Magnetization steps of spins 3/2 on a closed ladder of 5 rungs with crossed diagonals

All 10 sites have spin s = 3/2. H = Σ J Sᵢ·Sⱼ over 25 bonds:
J = 1 on the path 1–2–…–10, 1–5, 1–6, 1–7, 1–10, 2–6, 2–7, 2–8, 3–7, 3–8, 3–9, 4–8, 4–9, 4–10, 5–9, 5–10, 6–10
Bound the lowest energy E(S) of each total spin. With M the total Sᶻ, which M are provably the ground state's in H − hM?

Bounds on E(S) are rounded outwards (lower ones down, upper ones up), and the largest ε is rounded up. Gaps, steps and percentages come from the printed numbers.

The polarized state has E(15) = 25×2.25 = 56.25. A magnon Σ uᵢS⁻ᵢ lowers this by ε if εuᵢ = Σⱼ J sⱼ(uᵢ − uⱼ). Here Σⱼ J sⱼ is 7.5 on every site, which leads to ε(ε − 9)⁵(ε² − 15ε + 45)² = 0. The largest ε is the top root of ε² − 15ε + 45, just under 10.8542 (2-fold). With each spin split into 2s spins 1/2, magnons are bosons whose hard cores and SᶻSᶻ repulsion (J > 0) only raise the energy, so E(15 − k) ≥ 56.25 − 10.8542k, and ε is the saturation field.

For S = 10, split H − 8M into solvable pieces, whose minima add up to a lower bound. S(A) sums the spins on the sites A, and a ⊗ b → c gives the sizes of two spins and of their sum. M′ is a piece's own M:
  −S₁·S₆ is least at 3/2 ⊗ 3/2 → 3: −2.25; likewise S₂·S₇, S₃·S₈, S₄·S₉ and S₅·S₁₀
  0.5 S(1,2,6,7)² − 4M′ is least at spin 3: 0.5×12 − 4×3 = −6; likewise S(1,5,6,10)², S(2,3,7,8)², S(3,4,8,9)² and S(4,5,9,10)²
Bonds in several pieces get their full J: 2×1 − 1 = 1 on 1–6 (and bonds equivalent by symmetry). The pieces' fields total 2×4 = 8 on every site. Subtract the squares' s(s+1) terms, 37.5. The sum is −5×2.25 − 5×6 − 37.5 = −78.75, so at M = S, E(S) ≥ −78.75 + 8S.

A moment bound minimizes ⟨H⟩ requiring only ⟨O†O⟩ ≥ 0 for spin polynomials O of a given degree (at degree 3, scalars and vectors on connected sites), and that S² acts as S(S+1) in the moments used. From degree 2 it also uses two facts about a sector's lowest state: ⟨[H, Sᵢ·Sⱼ×Sₖ]⟩ = 0, and ⟨[O, [H, O]]⟩ ≥ 0 for O = Σ c Sᵢ·Sⱼ. At S = 10 the sizes are 3 (<0.1 s), 29 (<0.1 s) and 149 (0.2 s) moments. Certified bounds on E(S), with the pieces retuned for each S:
S | multiplets | magnons ≥ | pieces ≥ | degree 1 ≥ | degree 2 ≥ | degree 3 ≥ | trial ≤
14 | 9 | 45.395 | 44.250 | 34.052 | 45.098 | 45.387 | 45.396
13 | 45 | 34.541 | 32.250 | 23.921 | 34.673 | 34.921 | 35.234
12 | 165 | 23.687 | 21.250 | 14.515 | 24.976 | 25.310 | 25.771
11 | 485 | 12.833 | 11.250 | 5.831 | 16.013 | 16.444 | 17.010
10 | 1197 | 1.979 | 1.250 | −2.128 | 7.788 | 8.304 | 8.948
9 | 2553 | −8.876 | −6.750 | −9.364 | 0.302 | 0.891 | 1.608
8 | 4785 | −19.730 | −14.750 | −15.877 | −6.439 | −5.796 | −5.031
7 | 7965 | −30.584 | −21.750 | −21.666 | −12.431 | −11.754 | −10.960
6 | 11,845 | −41.438 | −27.750 | −26.731 | −17.652 | −16.978 | −16.180
5 | 15,753 | −52.292 | −33.750 | −31.073 | −22.007 | −21.462 | −20.694
4 | 18,657 | −63.147 | −37.750 | −34.691 | −25.553 | −25.196 | −24.487
3 | 19,425 | −74.001 | −41.500 | −37.585 | −28.386 | −28.174 | −27.575
2 | 17,225 | −84.855 | −43.000 | −39.756 | −30.510 | −30.394 | −29.953
1 | 11,925 | −95.709 | −44.000 | −41.203 | −31.926 | −31.848 | −31.623
0 | 4269 | −106.563 | −45.000 | −41.927 | −32.634 | −32.584 | −32.582

Relative to the spectrum's width, about 56.25 + 32.582 = 88.832, the worst gaps to the trial energies are 83% for magnons (at S = 0), 16% for pieces (at S = 3), 13% for degree 1 (at S = 14), 1.7% for degree 2 (at S = 6) and 0.90% for degree 3 (at S = 6).

M = S is lowest wherever its trial energy − hS is below the lower bound − hS′ of every other spin S′. That proves these steps below saturation:
  M = 0 between h = 0 and −31.848 + 32.582 = 0.734
  M = 1 between h = −31.623 + 32.584 = 0.961 and −30.394 + 31.623 = 1.229
  M = 13 between h = 35.234 − 25.31 = 9.924 and 45.395 − 35.234 = 10.161
  M = 14 between h = 45.396 − 34.921 = 10.475 and 56.25 − 45.396 = 10.854
The widest of these, at M = 0, spans 6.8% of the saturation field. The table leaves M = 2, 3, 4, 5, 6, 7, 8, 9, 10, 11 and 12 undecided.